A characteristic polynomial for Rydberg atoms with blockade on a pentagon

The bonds ⟨ij⟩ are 1–2, 1–5, 2–3, 3–4, 4–5. Each atom is 0 or 1 (excited, at energy δ), and bonded atoms are never both excited. Each allowed flip has amplitude −g. Enclose the lowest eigenvalue E₀ for
  (a) g = 1; δ = 0
  (b) g = 2; δ = −3
  (c) g = 1; δ = −1
  (d) g = 1; δ = 4

Bounds are rounded outwards (lower ones down, upper ones up). Percentages come from the rounded numbers as printed.

(a) No off-diagonal element is positive, so by Perron–Frobenius some ground state is nonnegative and has every symmetry. Up to the site permutations (1 2 3 4 5) and (1 2)(3 5), the amplitudes (with their weights) are ψ₁ on 00000 (1), ψ₂ on 10000 (5), ψ₃ on 10100 (5). The weight w counts the configurations that share an amplitude. H is symmetric for the squared norm Σ wψ², and ⟨H⟩ = Σ wψ(Hψ)/Σ wψ². On the amplitudes, H acts as
  (Hψ)₁ = −5ψ₂
  (Hψ)₂ = −ψ₁ − 2ψ₃
  (Hψ)₃ = −2ψ₂
The sums of the principal minors, size by size, are 0; −5 − 4 = −9; 0. So q(x) = det(x − H) = x³ − 9x = x(x − 3)(x + 3). The lowest root is E₀ = −3.

(b) Now
  (Hψ)₁ = −10ψ₂
  (Hψ)₂ = −2ψ₁ − 3ψ₂ − 4ψ₃
  (Hψ)₃ = −4ψ₂ − 6ψ₃
The minors add to −3 − 6 = −9; −20 + 2 = −18; 120. So q(x) = x³ + 9x² − 18x − 120.

Expand about a whole number just below the spectrum: q(−10 + u) = u³ − 21u² + 102u − 40. The roots u are real because H is Hermitian, and positive because the signs alternate. With cₖ the coefficient of uᵏ, Σ 1/u = −c₁/c₀ and Σ 1/u² = (c₁² − 2c₀c₂)/c₀², and each sum exceeds the term of the lowest root. Σ 1/u = 51/20 gives E₀ ≥ −9.6079 (Newton's step), and Σ 1/u² = (102² − 2·40·21)/40² gives E₀ ≥ −10 + 40/√8724 ≥ −9.5718. The quotient of the sums is a weighted mean of the roots, so E₀ ≤ −10 + 102·40/8724 ≤ −9.5323. The trial state ψ = (7, 7, 8) has Hψ = (−70, −67, −76) and ⟨H⟩ = (−490 − 2345 − 3040)/(49 + 245 + 320) = −5875/614 ≤ −9.5684.

Hence −9.5718 ≤ E₀ ≤ −9.5684, a gap of 0.095% of the trial energy's depth below the best unsymmetrized configuration (at −6). Numerically (uncertified) E₀ ≈ −9.57067, so the upper bound has 67% of the slack.

(c) Now
  (Hψ)₁ = −5ψ₂
  (Hψ)₂ = −ψ₁ − ψ₂ − 2ψ₃
  (Hψ)₃ = −2ψ₂ − 2ψ₃
The minors add to −1 − 2 = −3; −5 − 2 = −7; 10. So q(x) = x³ + 3x² − 7x − 10.

Now q(−5 + u) = u³ − 12u² + 38u − 25. Σ 1/u = 38/25 gives E₀ ≥ −4.3422, and Σ 1/u² = (38² − 2·25·12)/25² gives E₀ ≥ −5 + 25/√844 ≥ −4.1395. Their quotient gives E₀ ≤ −5 + 38·25/844 ≤ −3.8744. The trial state ψ = (5, 4, 4) has Hψ = (−20, −17, −16) and ⟨H⟩ = (−100 − 340 − 320)/(25 + 80 + 80) = −152/37 ≤ −4.1081.

Hence −4.1395 ≤ E₀ ≤ −4.1081, a gap of 1.5% of the trial energy's depth below the best unsymmetrized configuration (at −2). Numerically E₀ ≈ −4.1110, so the lower bound has 91% of the slack.

(d) Now
  (Hψ)₁ = −5ψ₂
  (Hψ)₂ = −ψ₁ + 4ψ₂ − 2ψ₃
  (Hψ)₃ = −2ψ₂ + 8ψ₃
The minors add to 4 + 8 = 12; −5 + 28 = 23; −40. So q(x) = x³ − 12x² + 23x + 40.

Now q(−2 + u) = u³ − 18u² + 83u − 62. Σ 1/u = 83/62 gives E₀ ≥ −1.2531, and Σ 1/u² = (83² − 2·62·18)/62² gives E₀ ≥ −2 + 62/√4657 ≥ −1.0915. Their quotient gives E₀ ≤ −2 + 83·62/4657 ≤ −0.8949. The trial state ψ = (12, 3, 1) has Hψ = (−15, −2, 2) and ⟨H⟩ = (−180 − 30 + 10)/(144 + 45 + 5) = −100/97 ≤ −1.0309.

Hence −1.0915 ≤ E₀ ≤ −1.0309, a gap of 5.9% of the trial energy's depth below the best unsymmetrized configuration (at 0). Numerically E₀ ≈ −1.0782, so the upper bound has 78% of the slack.